At which order in the interaction does each density-matrix bound fail? Thioketene (H₂CCS) with C1–C2 at 1.9 Å, (10e, 9o)

The model geometry is planar C2v, with these bond lengths in Å: C1–C2 1.31; C2–S 1.56; C1–H1, C1–H2 1.09. Angles: C1–C2–S 180°, H1–C1–C2 121°. From there C1–C2 is set to 1.9 Å, the pieces moving rigidly. H is the Coulomb Hamiltonian of 10 electrons in the 9 active orbitals of a ¹A₁ CASSCF/cc-pVDZ solution, with 10 inner orbitals (7 a₁, 1 b₁, 2 b₂) kept full. The orbitals listed are the canonical Hartree–Fock orbitals of this H. This finite model is defined by its integrals in double precision, and its lower bounds say nothing about the continuum.

Orbitals (C2v labels; main atomic weights):
1 (a₁): σ(C2–S); C2 2s 54%, S 3p 38%
2 (a₁): σ(C1–C2, C2–S); C2 2p 51%, C1 2p 21%
3 (b₁): π(C2–S); S 3p 64%, C2 2p 32%
4 (b₂): in-plane π(C2–S); S 3p 68%, C2 2p 31%
5 (b₁): mixed π; C1 2p 70%, S 3p 18%
6 (b₁): π*(C1–C2, C2–S); C2 2p 55%, C1 2p 26%
7 (b₂): in-plane π*(C2–S); C2 2p 67%, S 3p 32%
8 (a₁): σ*(C1–C2); C1 2p 43%, C2 2s 26%, C1 2s 15%
9 (a₁): σ*(C2–S); S 3p 35%, C2 2p 35%

The determinant Φ with occupations |222220000⟩ lies at −474.1983 hartree. E is H's lowest singlet eigenvalue, in millihartree (mEh) from there, and −E will be called the correlation energy. Now let F be Φ's Fock operator and H(λ) = F + λ(H − F), with integrals again in double precision. E(λ) is its lowest singlet eigenvalue minus ⟨Φ|H(λ)|Φ⟩. How do the lower bounds on E(λ)/λ² depend on λ?

Energy bounds are rounded outwards (lower ones down, upper ones up). The gaps and percentages that follow come from the printed numbers.

⟨H⟩ is linear in the one- and two-electron density matrices (the moments), so its minimum under conditions that every state obeys is a lower bound, here certified in interval arithmetic. The minimizing moments are called the optimum. With annihilators a, occupations n = a†a and their total N, ⟨B†B⟩ ≥ 0 for any linear combination B of monomials aa (D), a†a† (Q) or a†a (G). For aaa (T1) or a†aa (T2), the three-electron terms cancel in ⟨B†B + BB†⟩ ≥ 0. The moments are spin-invariant, and obey the sum rules ⟨X(N − 10)⟩ = ⟨XS_z⟩ = 0 for X = 1 or a†a.

The orbital energies are −830, −577, −477, −463, −272, 89, 115, 214, 560 mEh. As λ → 0, E/λ² tends to the MP2 energy. In it, moving electrons i,j → a,b gives −c(x² + y² − xy)/Δ, with the repulsion integrals x = (i,a|j,b) and y = (i,b|j,a), the rise Δ in orbital energies, and c = 1, 2 or 4 orderings of the indices. The largest terms are:
2,5 → 6,8: (2,6|5,8) = −10 and (2,8|5,6) = −81, so −4×(10² + 81² − 10×81)/1152 = −20.3
3,4 → 6,7: (3,6|4,7) = 74 and (3,7|4,6) = 9, so −4×(74² + 9² − 74×9)/1144 = −17.1
5,5 → 6,6: (5,6|5,6) = 107, so −107²/722 = −15.9
4,4 → 7,7: (4,7|4,7) = 117, so −117²/1156 = −11.8
2,4 → 7,9: (2,7|4,9) = 5 and (2,9|4,7) = 68, so −4×(5² + 68² − 5×68)/1715 = −10.1
2,3 → 6,9: (2,6|3,9) = 4 and (2,9|3,6) = 59, so −4×(4² + 59² − 4×59)/1703 = −7.7
2,2 → 8,8: (2,8|2,8) = 99, so −99²/1582 = −6.2
From unrounded integrals, all terms add up to −141.73 (uncertified).

Bounds on E/λ², from above by the numerically exact full-CI state Ψ, with each gap as a share of that correlation energy. Pauli caps each spin orbital at one electron, and – was not solved. At λ = 2, the lowest state is no longer one that resembles Φ.
λ | weight of Φ | upper | D+Pauli | DQ | DG | DQG | DQG+T1 | DQG+T1+T2
1/32 | 0.99989 | −141.94 | −85824 (60365%) | −801 (464%) | −167.5 (18%) | −156.62 (10%) | −146.66 (3.3%) | –
1/16 | 0.99956 | −142.19 | −44249 (31020%) | −801 (463%) | −168.1 (18%) | −157.05 (10%) | −146.94 (3.3%) | –
1/8 | 0.9982 | −142.7778 | −23452 (16326%) | −803 (462%) | −169.5 (19%) | −158.07 (11%) | −147.65 (3.4%) | −142.7875 (0.0068%)
1/4 | 0.9927 | −144.3386 | −12918 (8850%) | −814 (464%) | −173.1 (20%) | −160.78 (11%) | −149.69 (3.7%) | −144.3923 (0.037%)
1/2 | 0.9671 | −149.419 | −7481 (4907%) | −865 (479%) | −183.9 (23%) | −169.5 (13%) | −156.59 (4.8%) | −149.738 (0.21%)
1 | 0.762 | −175.21 | −4486 (2460%) | −1319 (653%) | −229.0 (31%) | −206.6 (18%) | −190.51 (8.7%) | −177.56 (1.3%)
2 | 0.000 | −329.15 | −2745 (734%) | −1407 (327%) | −377.2 (15%) | −352.6 (7.1%) | −339.72 (3.2%) | −332.10 (0.90%)
−1/2 | 0.9720 | −142.219 | −13992 (9738%) | −968 (581%) | −171.3 (20%) | −160.20 (13%) | −149.46 (5.1%) | −142.480 (0.18%)
−1 | 0.854 | −153.82 | −8046 (5131%) | −2365 (1438%) | −210.5 (37%) | −194.4 (26%) | −170.40 (11%) | −156.31 (1.6%)
seconds at λ = 1 | – | – | 0.2 | 0.3 | 0.3 | 0.4 | 0.9 | 6.8

If a gap in E goes as λᵖ, then doubling λ multiplies the gap in E/λ² by 2ᵖ⁻².
conditions | λ | p
D+Pauli | 1/32 to 1/16 | 2 + log₂(44106.81/85682.06) = 1.0
DQ | 1/32 to 1/16 | 2 + log₂(658.81/659.06) = 2.0
DG | 1/32 to 1/16 | 2 + log₂(25.91/25.56) = 2.0
DQG | 1/32 to 1/16 | 2 + log₂(14.86/14.68) = 2.0
DQG+T1 | 1/32 to 1/16 | 2 + log₂(4.75/4.72) = 2.0
DQG+T1+T2 | 1/8 to 1/4 | 2 + log₂(0.0537/0.0097) = 4.5
To judge by these couplings: D+Pauli fails already at first order; DQ, DG, DQG and DQG+T1 get the second-order (MP2) term wrong; DQG+T1+T2 has an error that falls much faster than λ².

An eigenvalue is the least value of a condition's mean square over B with coefficients of norm 1. These are uncertified, like the moments below (– if above −10⁻⁵).
λ | 1/8 | 1/4 | 1/2 | 1 | 2 | −1/2 | −1
G at the DQ optimum | −0.067 | −0.24 | −0.77 | −2.3 | −2.6 | −0.76 | −2.9
T1 at the DQG optimum | −0.00016 | −0.00069 | −0.0033 | −0.021 | −0.14 | −0.0026 | −0.018
T2 at the DQG optimum | −0.00026 | −0.0011 | −0.0052 | −0.028 | −0.21 | −0.0054 | −0.035

At λ = 1/4, the DQ optimum violates G, for example on orbitals 1 [σ(C2–S)] and 4 [in-plane π(C2–S)]. Take B₁ = a†₄↑a₁↓ and B₂ = a†₁↑a₄↓.
rounded mean of | Ψ | DQ
B₁†B₁ = n₁↓(1−n₄↑) = n₁↓ − n₁↓n₄↑ | 0.001 | 0.000
B₂†B₂ = (1−n₁↑)n₄↓ = n₄↓ − n₁↑n₄↓ | 0.001 | −0.002
B₁†B₂ = a†₁↓a₄↑a†₁↑a₄↓ = −a†₁↑a†₁↓a₄↓a₄↑ | 0.000 | −0.006
The last column's −0.002 for B₂ is already impossible, and the cross term makes it worse. For B = B₁ + B₂, ⟨B†B⟩ = 0.000 − 0.002 − 2×0.006 = −0.014, against 0.002 in Ψ.

At λ = 1/4, the DQG optimum violates T1, for example on orbitals 1 [σ(C2–S)], 2 [σ(C1–C2, C2–S)], 4 [in-plane π(C2–S)] and 7 [in-plane π*(C2–S)]. Take B₁ = a₇↑a₄↑a₁↓ and B₂ = a₇↑a₄↑a₂↓ (braces are anticommutators).
rounded mean of | Ψ | DQG
{B₁†, B₁} = n₁↓n₄↑n₇↑ + (1−n₁↓)(1−n₄↑)(1−n₇↑) = 1 − n₁↓ − n₄↑ − n₇↑ + n₁↓n₄↑ + n₁↓n₇↑ + n₄↑n₇↑ | 0.00005 | −0.00002
{B₂†, B₂} = n₂↓n₄↑n₇↑ + (1−n₂↓)(1−n₄↑)(1−n₇↑) | 0.00012 | −0.00006
{B₁†, B₂} = [n₄↑n₇↑ − (1−n₄↑)(1−n₇↑)]a†₁↓a₂↓ = −(1 − n₄↑ − n₇↑)a†₁↓a₂↓ | 0.00002 | 0.00022
The last column's −0.00006 for B₂ is already impossible, and the cross term makes it worse. For B = B₁ − B₂, ⟨B†B + BB†⟩ = −0.00002 − 0.00006 − 2×0.00022 = −0.00052, against 0.00013 in Ψ.

At λ = 1/4, the DQG optimum violates T2, for example on orbitals 1 [σ(C2–S)], 5 [mixed π] and 6 [π*(C1–C2, C2–S)]. Take B₁ = a†₆↓a₅↑a₁↓ and B₂ = a†₁↑a₆↑a₅↑.
rounded mean of | Ψ | DQG
{B₁†, B₁} = n₁↓n₅↑(1−n₆↓) + (1−n₁↓)(1−n₅↑)n₆↓ = n₆↓ + n₁↓n₅↑ − n₁↓n₆↓ − n₅↑n₆↓ | 0.99521 | 0.99561
{B₂†, B₂} = (1−n₁↑)n₅↑n₆↑ + n₁↑(1−n₅↑)(1−n₆↑) | 0.00021 | 0.00003
{B₁†, B₂} = −[n₅↑ + (1−n₅↑)]a†₁↑a†₁↓a₆↓a₆↑ = −a†₁↑a†₁↓a₆↓a₆↑ | 0.00691 | 0.01660
In the last column the cross term's size exceeds the Cauchy–Schwarz limit √(0.99561×0.00003) = 0.00547. For B = B₁ − 38B₂, ⟨B†B + BB†⟩ = 0.99561 + 1444×0.00003 − 76×0.01660 = −0.22267, against 0.77329 in Ψ.

At λ = 2, the DQ optimum violates G, for example on orbitals 3 [π(C2–S)], 4 [in-plane π(C2–S)], 6 [π*(C1–C2, C2–S)] and 7 [in-plane π*(C2–S)]. Take B₁ = a†₆↑a₃↑ and B₂ = a†₇↓a₄↓.
rounded mean of | Ψ | DQ
B₁†B₁ = n₃↑(1−n₆↑) = n₃↑ − n₃↑n₆↑ | 0.398 | −0.141
B₂†B₂ = n₄↓(1−n₇↓) = n₄↓ − n₄↓n₇↓ | 0.368 | −0.191
B₁†B₂ = a†₃↑a₆↑a†₇↓a₄↓ = −a†₃↑a†₇↓a₆↑a₄↓ | −0.052 | −0.526
The last column's −0.191 for B₂ is already impossible, and the cross term makes it worse. For B = B₁ + B₂, ⟨B†B⟩ = −0.141 − 0.191 − 2×0.526 = −1.384, against 0.662 in Ψ.

At λ = −1, the DG optimum violates Q, for example on orbitals 4 [in-plane π(C2–S)] and 7 [in-plane π*(C2–S)]. For B = a†₄↑a†₇↑, B†B = (1−n₄↑)(1−n₇↑) = 1 − n₄↑ − n₇↑ + n₄↑n₇↑ has the rounded mean 0.000 in Ψ, but −0.006 in that optimum.

The DQ gap is 21 times the DG gap with repulsion (λ = 1), and 39 times it with attraction (λ = −1).